Cluster expansion of a lattice gas on the kagome bilayer: how to share the energy among clusters

The infinite kagome bilayer consists of the integer points (x, y, z) with z = 0 or 1, and x and y not both even, with metric R² = x² + xy + y² + z². Each site has an occupation n = 0 or 1, and H = Σ V nᵢnⱼ + Σ W nᵢnⱼnₖ − Σ μ nᵢ, counting each pair once, with couplings labelled by symmetry class. W acts on every image of the equilateral triangle (1,0,0), (0,1,0), (1,1,0) (2/3 per site).

class | R² | example | pairs per site
1 | 1 | (1,0,0) to (0,1,0), Δz = 0 | 2
1′ | 1 | (1,0,0) to (1,0,1), Δz = ±1 | 1/2
2 | 2 | (0,1,0) to (1,0,1) | 2

Bound the ground-state energy per site, E₀, for (V₁, V₁′, V₂, W, μ) = (4, 3, 2, −1, 11), (6, 6, −3, 1, 9) and (8, 4, −3, −3, 21).

With spatial averages θ = ⟨n⟩, P = ⟨nᵢnⱼ⟩ and T = ⟨nᵢnⱼnₖ⟩, the energy per site is E = 2V₁P₁ + (1/2)V₁′P₁′ + 2V₂P₂ + (2/3)WT − μθ. If a cluster's energy ε averages to E over its symmetry images, then E₀ ≥ min ε. Equal shares divide each coefficient by the number of such terms in the cluster. Optimized shares, from a linear program, move weight between terms that are congruent under the lattice's symmetries. Consistent marginals also allow differences of congruent products that are not in H, which average to zero too. Every bound is checked exactly on all states. The clusters need not be nested, and a site's letter also stands for its value.

sites | cluster | terms in θ, P₁, P₁′, P₂, T | states up to symmetry
6 | a (1,0,0), b (0,1,0), c (1,1,0), d (1,0,1), e (0,1,1), f (1,1,1) | 6, 6, 3, 6, 2 | 13
10 | a (1,0,0), b (0,1,0), c (1,1,0), d (2,1,0), e (1,2,0), f (1,0,1), g (0,1,1), k (1,1,1), l (2,1,1), m (1,2,1) | 10, 12, 5, 12, 4 | 168
12 | a (−1,−1,0), b (0,−1,0), c (−1,0,0), d (1,0,0), e (0,1,0), f (1,1,0), g (−1,−1,1), k (0,−1,1), l (−1,0,1), m (1,0,1), o (0,1,1), p (1,1,1) | 12, 12, 6, 12, 4 | 592

The 6-site cluster can be checked by hand. The table below lists its states up to symmetry, with their sums of the terms in θ, P₁, P₁′, P₂, T, and their energies.
For (4, 3, 2, −1, 11), equal shares for (θ, P₁, P₁′, P₂, T) are (−11/6, 4/3, 1/2, 2/3, −1/3), which gives ε₁ ≥ −19/6.
For (6, 6, −3, 1, 9), equal shares are (−3/2, 2, 1, −1, 1/3), which gives ε₂ ≥ −9/2.
For (8, 4, −3, −3, 21), equal shares are (−7/2, 8/3, 2/3, −1, −1), which gives ε₃ ≥ −11.

abcdef | sums of its terms | 6ε₁ | 6ε₂ | 6ε₃
000000 | 0, 0, 0, 0, 0 | 0 | 0 | 0
000001 | 1, 0, 0, 0, 0 | −11 | −9 | −21
000011 | 2, 1, 0, 0, 0 | −14 | −6 | −26
000111 | 3, 3, 0, 0, 1 | −11 | 11 | −21
001001 | 2, 0, 1, 0, 0 | −19 | −12 | −38
001010 | 2, 0, 0, 1, 0 | −18 | −24 | −48
001011 | 3, 1, 1, 1, 0 | −18 | −15 | −49
001110 | 3, 1, 0, 2, 0 | −17 | −27 | −59
001111 | 4, 3, 1, 2, 1 | −11 | −4 | −50
011011 | 4, 2, 2, 2, 0 | −14 | −12 | −56
011101 | 4, 2, 1, 3, 0 | −13 | −24 | −66
011111 | 5, 4, 2, 4, 1 | −3 | −7 | −63
111111 | 6, 6, 3, 6, 2 | 11 | 4 | −66

For (4, 3, 2, −1, 11), take particles only where y ≡ 0 mod 2 (6-site cell). Its moments (θ, P₁, P₁′, P₂, T) are (1/3, 0, 1/3, 0, 0), so E₀ ≤ −19/6. The table gives a lowest state of each cluster under equal shares, and its lower bounds. Gaps, in brackets, are relative to the ordering energy (a uniformly random configuration’s energy minus this one’s), −53/24 + 19/6 = 23/24. Consistent marginals gain nothing over optimized shares on these clusters. An entry “same” repeats the bound to its left.

sites | lowest state | equal | optimized
6 | 001001 | −19/6 | same
10 | 0100111011 | −4 (87%) | −19/6
12 | 001001001001 | −19/6 | same

So E₀ = −19/6. On 10 sites equal shares pick 0100111011, which, averaged over the cluster's symmetries, gives ⟨c⟩ = 0 but ⟨a⟩ = 3/4, although these are congruent.

For (6, 6, −3, 1, 9), take particles only where x + y + z ≡ 0 mod 2 (6-site cell). Its moments are (1/2, 1/6, 0, 1/3, 0), so E₀ ≤ −9/2. Gaps, in brackets, are relative to the ordering energy, −13/6 + 9/2 = 7/3. Consistent marginals gain nothing over optimized shares on these clusters.

sites | lowest state | equal | optimized
6 | 001110 | −9/2 | same
10 | 0100110010 | −23/5 (4.3%) | −9/2
12 | 001001110110 | −9/2 | same

So E₀ = −9/2. On 10 sites equal shares pick 0100110010, which gives ⟨ak⟩ = 0 but ⟨ag⟩ = 1/2.

For (8, 4, −3, −3, 21), take vacancies only at (1,1,0), (0,1,1), with periods (2,0,0), (0,2,0) (6-site cell). Its moments are (2/3, 1/3, 1/3, 1/2, 0), so E₀ ≤ −11. Gaps, in brackets, are relative to the ordering energy, −31/4 + 11 = 13/4. Consistent marginals gain nothing over optimized shares on these clusters.

sites | lowest state | equal | optimized
6 | 011101 | −11 | same
10 | 1101111011 | −178/15 (27%) | −11
12 | 011011101101 | −11 | same

So E₀ = −11. On 10 sites equal shares pick 1101111011, which gives ⟨ac⟩ = 0 but ⟨ab⟩ = 1.

The linear programs for the two largest clusters took 0.06 s on 10 sites and 0.2 s on 12 sites.